Freezing one spin at a time: a lower bound for a 12-site piece of the square lattice in the attractive Hubbard model

The sites, with one orbital each, lie on a square grid:

 1   2   3
 4   5   6
 7   8   9  10
        11  12

The 16 nearest-neighbour bonds are 1–2–3, 4–5–6, 7–8–9–10, 11–12, 1–4, 2–5, 3–6, 4–7, 5–8, 6–9, 9–11 and 10–12. The Hamiltonian is H = −t Σ hᵢⱼ + Σ εᵢnᵢ + U Σ nᵢ↑nᵢ↓, where hᵢⱼ = Σσ (c†ᵢσ cⱼσ + h.c.) hops along a bond. Here t = 1 and U = −2, so energies are in units of t. The site energy εᵢ is −1 on site 1, and 0 elsewhere.

We bound E₀, the lowest energy of this finite lattice model with 10 electrons, from below using only 12×12 matrices.

Bounds are rounded outwards (lower ones down, upper ones up), unless marked “about”. Gaps and percentages come from the printed numbers.

The one-electron levels are −2.985, −2.200, −1.414, −1.395, −0.245, 0 (three times), 0.918, 1.414, 2.026 and 2.880, so 10 free electrons close a shell below a gap of 0.245. Minimizing the one-body part and the interaction separately gives about −26.48. From above, the best determinant found gives −21.495 and a Lanczos vector of spin 0 over 627,264 determinants gives E₀ ≤ −22.021, a correlation energy of 0.526.

Every multiplet has a state with five electrons of each spin. Write H = H↑ + H↓, where H↑ has the up spins' one-body terms and half of the interaction. The down electrons don't move in H↑ (a Falicov–Kimball model), so its minimum is found by freezing them on five sites, lowering those by 1, and filling the lowest five levels. H↓ has the same minimum. There are 792 patterns, in 322 symmetry classes, and all were bounded in interval arithmetic in 0.02 s. These are the lowest eight and the highest two. A bond is cut if just one of its ends holds a frozen electron.

frozen on | equivalent patterns | bonds cut | moving electrons there | energy ≥
{1, 3, 5, 9, 12} | 2 | 14 | 3.45 | −11.3276
{1, 3, 7, 9, 12} | 1 | 12 | 3.42 | −11.3236
{1, 5, 6, 9, 12} | 2 | 11 | 3.31 | −11.2914
{1, 6, 7, 9, 12} | 2 | 11 | 3.35 | −11.2766
{1, 3, 4, 9, 12} | 2 | 11 | 3.36 | −11.2758
{1, 2, 5, 9, 12} | 2 | 11 | 3.30 | −11.2735
{1, 6, 8, 9, 12} | 1 | 10 | 3.31 | −11.2508
{1, 2, 4, 9, 12} | 1 | 10 | 3.31 | −11.2315
{3, 4, 5, 6, 10} | 4 | 8 | 2.79 | −10.4934
{2, 3, 6, 10, 12} | 4 | 6 | 2.61 | −10.4909

With {1, 3, 5, 9, 12} frozen, the filled levels are −3.511, −2.804, −2.087, −1.765 and −1.160, and the next is −0.589. No pattern cuts more than its 14 bonds. Before rounding, the filled levels add up to the table's first energy, so E₀ ≥ 2×(−11.3276) = −22.6552. That closes 86% of the distance from −26.48 to the upper bound and leaves 121% of the correlation energy.

Nothing yet makes the frozen and the moving electrons share one density, as the two spins do at Sᶻ = 0 in any multiplet. Adding Σ wᵢ(nᵢ↑ − nᵢ↓) to H↑ and subtracting it from H↓ leaves H unchanged, and keeps the halves mirror images. A moving electron now pays wᵢ and a frozen one −wᵢ. The table gives mean densities per spin and site for the pattern above, each rounded on its own, and tuned values of w, with w₁ = 0.

equivalent sites | frozen | moving | trial state | w
1 | 1 | 0.86 | 0.88 | 0
2, 4 | 0 | 0.25 | 0.31 | 0.28
3, 7 | 1/2 | 0.37 | 0.36 | 0.22
5 | 1 | 0.58 | 0.40 | 0.2
6, 8 | 0 | 0.26 | 0.34 | 0.23
9 | 1 | 0.70 | 0.63 | 0.05
10, 11 | 0 | 0.18 | 0.21 | 0.28
12 | 1 | 0.74 | 0.65 | 0.1

lowest patterns now | bonds cut | filled levels' sum ≥ | Σw over the pattern | energy ≥
{1, 3, 4, 9, 12} | 11 | −10.5105 | 0.65 | −11.1605
{1, 2, 4, 6, 8} | 10 | −10.1404 | 1.02 | −11.1604
{2, 4, 6, 8, 10} | 14 | −9.8588 | 1.3 | −11.1588
{1, 2, 4, 9, 12} | 10 | −10.4481 | 0.71 | −11.1581
{1, 3, 5, 7, 10} | 12 | −10.2376 | 0.92 | −11.1576
{1, 3, 7, 9, 12} | 12 | −10.5671 | 0.59 | −11.1571

So E₀ ≥ 2×(−11.1605) = −22.3210, and the gap shrinks by 53%, to 57% of the correlation energy. For other U and electron numbers N the same steps give:

U | N | a lowest pattern at w = 0 | bonds cut | E₀ ≥ | with tuned w | E₀ ≤ (determinant)
−4 | 10 | {1, 3, 5, 9, 12} | 14 | −30.183 | −29.710 | −27.947
0.5 | 10 | {2, 3, 7, 10, 11} | 9 | −15.753 | −15.394 | −15.293
2 | 10 | {2, 3, 4, 10, 11} | 10 | −14.023 | −13.329 | −12.336
4 | 10 | {2, 3, 4, 10, 11} | 10 | −12.496 | −11.588 | −9.328
8 | 10 | {3, 7, 10, 11, 12} | 6 | −10.997 | −9.864 | −6.855
16 | 10 | {3, 7, 10, 11, 12} | 6 | −10.197 | −8.988 | −6.058
−2 | 4 | {1, 9} | 6 | −12.019 | −11.597 | −11.289
−2 | 6 | {1, 5, 9} | 10 | −16.167 | −15.828 | −15.336
−2 | 8 | {1, 6, 7, 9} | 9 | −19.908 | −19.660 | −19.007
−2 | 12 | {1, 3, 5, 7, 9, 12} | 16 | −25.232 | −24.799 | −23.794
−2 | 14 | {1, 3, 5, 7, 9, 10, 11} | 14 | −27.002 | −26.711 | −25.665
−2 | 16 | {1, 3, 5, 6, 7, 8, 10, 11} | 12 | −28.449 | −28.136 | −27.360